Density-matrix bounds for H₃S⁺ along its umbrella motion at S, (8e, 7o)

The model geometry is C3v, with these bond lengths in Å: each S–H 1.36. Angle: H1–S–H2 95°. The three bonds of S make equal angles θ with a plane through it, and are tilted rigidly, at fixed azimuths, to θ = 0°, 10°, 15°, 20°, 25°, 30° and 40°. At each point H is the Coulomb Hamiltonian of 8 electrons in the 7 natural orbitals of a ¹A′ CASSCF/cc-pVDZ solution, with 5 inner orbitals (4 a′, 1 a″) kept full. This finite model is defined by its integrals in double precision, and its lower bounds say nothing about the continuum.

Orbitals at 30° (Cs labels; main atomic weights):
1 (a′): on S; S 3s 79%, H 1s 13%
2 (a′): σ(S–H); S 3p 75%, H 1s 24%
3 (a′): σ(S–H1); S 3p 55%, H1 1s 28%
4 (a″): σ(S–H2, S–H3); S 3p 55%, H2/H3 1s 42%
5 (a′): σ*(S–H1); S 3p 43%, H1 1s 35%
6 (a″): σ*(S–H2, S–H3); H2/H3 1s 53%, S 3p 43%
7 (a′): σ*(S–H); H 1s 55%, S 3s 20%

E(θ) is H's lowest singlet eigenvalue, in millihartree (mEh) from −398.972 hartree. The correlation energy will mean its depth below the restricted Hartree–Fock solution of H that is reached from Φ, the closed-shell determinant of these orbitals with most weight in that state. How do the lower bounds hold up along this path, and do MP2 or coupled cluster fall below them?

Energy bounds are rounded outwards (lower ones down, upper ones up), and MP2, CCSD and CCSD(T) energies towards E. The bounds' gaps, and the percentages that follow, come from the printed numbers.

⟨H⟩ is linear in the one- and two-electron density matrices (the moments), so its minimum under conditions that every state obeys is a lower bound, here certified in interval arithmetic. The minimizing moments are called the optimum. With annihilators a, occupations n = a†a and their total N, ⟨B†B⟩ ≥ 0 for any linear combination B of monomials aa (D), a†a† (Q) or a†a (G). For aaa (T1) or a†aa (T2), the three-electron terms cancel in ⟨B†B + BB†⟩ ≥ 0. The moments are spin-invariant, and obey the sum rules ⟨X(N − 8)⟩ = ⟨XS_z⟩ = 0 for X = 1 or a†a.

Full CI gives the trial state Ψ (¹A′), which is numerically exact, so the gaps below are the lower bounds' own slack.
θ | natural occupations | weight of Φ | correlation energy | E ≤
0° | 1.99 1.99 1.97 1.97 0.03 0.02 0.02 | 0.97 | 50.2 | −0.952
10° | 2.00 1.98 1.97 1.97 0.03 0.02 0.02 | 0.96 | 52.0 | −15.485
15° | 2.00 1.98 1.97 1.97 0.03 0.02 0.02 | 0.96 | 52.9 | −28.752
20° | 1.99 1.98 1.97 1.97 0.03 0.02 0.02 | 0.96 | 53.7 | −41.536
25° | 1.99 1.98 1.97 1.97 0.03 0.03 0.02 | 0.96 | 54.5 | −51.239
30° | 1.99 1.98 1.97 1.97 0.03 0.03 0.02 | 0.96 | 55.6 | −56.066
40° | 1.99 1.97 1.97 1.97 0.04 0.04 0.02 | 0.96 | 60.2 | −47.411

Lower bounds, with each gap as a share of the correlation energy:
θ | DQ | DQG | DQG+T1 | DQG+T1+T2
0° | −60.7 (119%) | −13.36 (25%) | −2.908 (3.9%) | −1.071 (0.24%)
10° | −76.8 (118%) | −26.84 (22%) | −17.75 (4.4%) | −15.598 (0.22%)
15° | −89.4 (115%) | −39.59 (20%) | −31.32 (4.9%) | −28.859 (0.20%)
20° | −100.9 (111%) | −51.53 (19%) | −44.19 (4.9%) | −41.630 (0.18%)
25° | −108.2 (105%) | −60.21 (16%) | −53.80 (4.7%) | −51.315 (0.14%)
30° | −114.6 (105%) | −63.80 (14%) | −58.39 (4.2%) | −56.129 (0.11%)
40° | −158.1 (184%) | −54.07 (11%) | −49.86 (4.1%) | −47.494 (0.14%)
mean seconds | 0.08 | 0.1 | 0.3 | 1.9

Next is the DQG optimum, uncertified. An eigenvalue is the least value of a condition's mean square over B with coefficients of norm 1 (– if above −10⁻⁵).
θ | DQG gap | largest difference from Ψ's occupations | T1 eigenvalue | T2 eigenvalue | gap closed by T1
0° | 12.408 | 0.0086 | −0.0098 | −0.013 | 84%
10° | 11.355 | 0.0084 | −0.0090 | −0.012 | 80%
15° | 10.838 | 0.0078 | −0.0088 | −0.011 | 76%
20° | 9.994 | 0.0072 | −0.0082 | −0.010 | 73%
25° | 8.971 | 0.0060 | −0.0071 | −0.0092 | 71%
30° | 7.734 | 0.0053 | −0.0058 | −0.0080 | 70%
40° | 6.659 | 0.0055 | −0.0058 | −0.0075 | 63%

At 0°, where the DQG gap is largest in mEh, Ψ has the leading weights |2222000⟩ 0.966, |2202020⟩ 0.0036, |2220002⟩ 0.0036 (digits are occupations of that point's natural orbitals, in order). The DQG optimum violates T2, for example on orbitals 3 [σ(S–H1)], 4 [σ(S–H2, S–H3)], 5 [σ*(S–H)], 6 [σ*(S–H1)] and 7 [σ*(S–H2, S–H3)]. Take B₁ = a†₃↓a₇↑a₅↑, B₂ = a†₆↓a₇↑a₃↑ and B₃ = a†₇↓a₇↑a₄↑ (braces are anticommutators).
rounded mean of | Ψ | DQG
{B₁†, B₁} = (1−n₃↓)n₅↑n₇↑ + n₃↓(1−n₅↑)(1−n₇↑) = n₃↓ − n₃↓n₅↑ − n₃↓n₇↑ + n₅↑n₇↑ | 0.9690 | 0.9794
{B₂†, B₂} = n₃↑(1−n₆↓)n₇↑ + (1−n₃↑)n₆↓(1−n₇↑) | 0.0117 | 0.0088
{B₃†, B₃} = n₄↑n₇↑(1−n₇↓) + (1−n₄↑)(1−n₇↑)n₇↓ | 0.0038 | 0.0013
{B₁†, B₂} = −[n₇↑ + (1−n₇↑)]a†₅↑a†₆↓a₃↓a₃↑ = −a†₅↑a†₆↓a₃↓a₃↑ | 0.0279 | 0.0335
{B₁†, B₃} = [n₇↑ + (1−n₇↑)]a†₅↑a†₇↓a₄↑a₃↓ = a†₅↑a†₇↓a₄↑a₃↓ | −0.0279 | −0.0335
{B₂†, B₃} = −[n₇↑ + (1−n₇↑)]a†₃↑a†₇↓a₆↓a₄↑ = −a†₃↑a†₇↓a₆↓a₄↑ | 0.0026 | 0.0038
For B = B₁ − 6B₂ + 12B₃, the last column gives ⟨B†B + BB†⟩ = 0.9794 + 36×0.0088 + 144×0.0013 − 12×0.0335 − 24×0.0335 − 144×0.0038 = −0.2698, against 0.5586 in Ψ. Alone, this 3×3 block gives E ≥ −13.04, closing 2.6% of the gap.

That optimum also violates T1, for example on orbitals 2 [σ(S–H)], 3 [σ(S–H1)], 5 [σ*(S–H)] and 6 [σ*(S–H1)]. Take B₁ = a₃↑a₂↓a₂↑, B₂ = a₅↓a₅↑a₃↑ and B₃ = a₆↓a₆↑a₃↑.
rounded mean of | Ψ | DQG
{B₁†, B₁} = n₂↑n₂↓n₃↑ + (1−n₂↑)(1−n₂↓)(1−n₃↑) = 1 − n₂↑ − n₂↓ − n₃↑ + n₂↑n₂↓ + n₂↑n₃↑ + n₂↓n₃↑ | 0.9800 | 0.9853
{B₂†, B₂} = n₃↑n₅↑n₅↓ + (1−n₃↑)(1−n₅↑)(1−n₅↓) | 0.0116 | 0.0076
{B₃†, B₃} = n₃↑n₆↑n₆↓ + (1−n₃↑)(1−n₆↑)(1−n₆↓) | 0.0060 | 0.0029
{B₁†, B₂} = [n₃↑ + (1−n₃↑)]a†₂↑a†₂↓a₅↓a₅↑ = a†₂↑a†₂↓a₅↓a₅↑ | −0.0241 | 0.0027
{B₁†, B₃} = [n₃↑ + (1−n₃↑)]a†₂↑a†₂↓a₆↓a₆↑ = a†₂↑a†₂↓a₆↓a₆↑ | −0.0216 | −0.0535
{B₂†, B₃} = [n₃↑ + (1−n₃↑)]a†₅↑a†₅↓a₆↓a₆↑ = a†₅↑a†₅↓a₆↓a₆↑ | 0.0053 | 0.0048
For B = B₁ − 6B₂ + 12B₃, the last column gives ⟨B†B + BB†⟩ = 0.9853 + 36×0.0076 + 144×0.0029 − 12×0.0027 − 24×0.0535 − 144×0.0048 = −0.3311, against 1.2692 in Ψ. Alone, this 3×3 block gives E ≥ −13.19, closing 1.4% of the gap.

At 30°, Ψ has the leading weights |2222000⟩ 0.960, |2202200⟩ 0.0058, |2220020⟩ 0.0058. The DQG optimum violates T1, for example on orbitals 2 [σ(S–H)], 3 [σ(S–H1)], 4 [σ(S–H2, S–H3)], 5 [σ*(S–H1)], 6 [σ*(S–H2, S–H3)] and 7 [σ*(S–H)]. Take B₁ = a₅↑a₄↑a₂↑, B₂ = a₆↑a₃↑a₂↑ and B₃ = a₇↑a₄↑a₂↑.
rounded mean of | Ψ | DQG
{B₁†, B₁} = n₂↑n₄↑n₅↑ + (1−n₂↑)(1−n₄↑)(1−n₅↑) = 1 − n₂↑ − n₄↑ − n₅↑ + n₂↑n₄↑ + n₂↑n₅↑ + n₄↑n₅↑ | 0.0097 | 0.0082
{B₂†, B₂} = n₂↑n₃↑n₆↑ + (1−n₂↑)(1−n₃↑)(1−n₆↑) | 0.0097 | 0.0082
{B₃†, B₃} = n₂↑n₄↑n₇↑ + (1−n₂↑)(1−n₄↑)(1−n₇↑) | 0.0036 | 0.0019
{B₁†, B₂} = [n₂↑ + (1−n₂↑)]a†₄↑a†₅↑a₆↑a₃↑ = a†₄↑a†₅↑a₆↑a₃↑ | −0.0043 | −0.0053
{B₁†, B₃} = [n₂↑n₄↑ − (1−n₂↑)(1−n₄↑)]a†₅↑a₇↑ = −(1 − n₂↑ − n₄↑)a†₅↑a₇↑ | −0.0023 | −0.0025
{B₂†, B₃} = [n₂↑ + (1−n₂↑)]a†₃↑a†₆↑a₇↑a₄↑ = a†₃↑a†₆↑a₇↑a₄↑ | −0.0023 | −0.0025
For B = B₁ + B₂ + B₃, the last column gives ⟨B†B + BB†⟩ = 0.0082 + 0.0082 + 0.0019 − 2×0.0053 − 2×0.0025 − 2×0.0025 = −0.0023, against 0.0052 in Ψ. Alone, this 3×3 block gives E ≥ −63.72, closing 1.0% of the gap.

That optimum also violates T2, for example on orbitals 1 [on S], 2 [σ(S–H)] and 7 [σ*(S–H)]. Take B₁ = a†₂↓a₇↑a₁↑ and B₂ = a†₁↓a₇↑a₁↑.
rounded mean of | Ψ | DQG
{B₁†, B₁} = n₁↑(1−n₂↓)n₇↑ + (1−n₁↑)n₂↓(1−n₇↑) = n₂↓ − n₁↑n₂↓ + n₁↑n₇↑ − n₂↓n₇↑ | 0.0054 | 0.0066
{B₂†, B₂} = n₁↑(1−n₁↓)n₇↑ + (1−n₁↑)n₁↓(1−n₇↑) | 0.0013 | 0.0010
{B₁†, B₂} = −[n₁↑n₇↑ − (1−n₁↑)(1−n₇↑)]a†₁↓a₂↓ = (1 − n₁↑ − n₇↑)a†₁↓a₂↓ | 0.0021 | 0.0034
In the last column the cross term's size exceeds the Cauchy–Schwarz limit √(0.0066×0.0010) = 0.0026. For B = B₁ − 2B₂, ⟨B†B + BB†⟩ = 0.0066 + 4×0.0010 − 4×0.0034 = −0.0030, against 0.0022 in Ψ. Alone, this 2×2 block gives E ≥ −63.76, closing 0.5% of the gap.

At 40°, Ψ has the leading weights |2222000⟩ 0.956, |2202200⟩ 0.0069, |2220020⟩ 0.0069. The DQG optimum violates T2, for example on orbitals 1 [on S], 2 [σ(S–H)] and 7 [σ*(S–H)]. Take B₁ = a†₂↓a₇↓a₁↑ and B₂ = a†₁↓a₇↓a₁↑.
rounded mean of | Ψ | DQG
{B₁†, B₁} = n₁↑(1−n₂↓)n₇↓ + (1−n₁↑)n₂↓(1−n₇↓) = n₂↓ − n₁↑n₂↓ + n₁↑n₇↓ − n₂↓n₇↓ | 0.0055 | 0.0052
{B₂†, B₂} = n₁↑(1−n₁↓)n₇↓ + (1−n₁↑)n₁↓(1−n₇↓) | 0.0011 | −0.0002
{B₁†, B₂} = −[n₁↑n₇↓ − (1−n₁↑)(1−n₇↓)]a†₁↓a₂↓ = (1 − n₁↑ − n₇↓)a†₁↓a₂↓ | 0.0017 | 0.0025
The last column's −0.0002 for B₂ is already impossible, and the cross term makes it worse. For B = B₁ − 2B₂, ⟨B†B + BB†⟩ = 0.0052 − 4×0.0002 − 4×0.0025 = −0.0056, against 0.0031 in Ψ. Alone, this 2×2 block, the better of two tried, gives E ≥ −53.90, closing 2.6% of the gap.

MP2, CCSD (iterated from the CISD amplitudes) and CCSD(T) are floating-point values for the same H, on the restricted Hartree–Fock solution that Φ relaxes to.
θ | HOMO–LUMO gap (hartree) | MP2 | CCSD | CCSD(T)
0° | 0.70 | 15.0 | −0.50 | −0.791
10° | 0.75 | 1.6 | −15.09 | −15.351
15° | 0.81 | −11.1 | −28.40 | −28.637
20° | 0.85 | −23.6 | −41.24 | −41.441
25° | 0.84 | −33.0 | −51.00 | −51.166
30° | 0.84 | −37.5 | −55.893 | −56.013
40° | 0.84 | −29.2 | −47.273 | −47.363
All the values shown lie above the upper bounds, and so above E.

One point's lower bound and another's upper bound enclose E(0°) − E(30°), which the trial energies put at 55.114.
conditions | at least | at most | width over that
DQG | −13.36 − (−56.066) = 42.706 | −0.952 − (−63.80) = 62.848 | 37%
DQG+T1 | −2.908 − (−56.066) = 53.158 | −0.952 − (−58.39) = 57.438 | 7.8%
DQG+T1+T2 | −1.071 − (−56.066) = 54.995 | −0.952 − (−56.129) = 55.177 | 0.33%
DQG+T1 proves that 30° is the lowest of these points in this orbital space, whereas DQG cannot rule out 25°.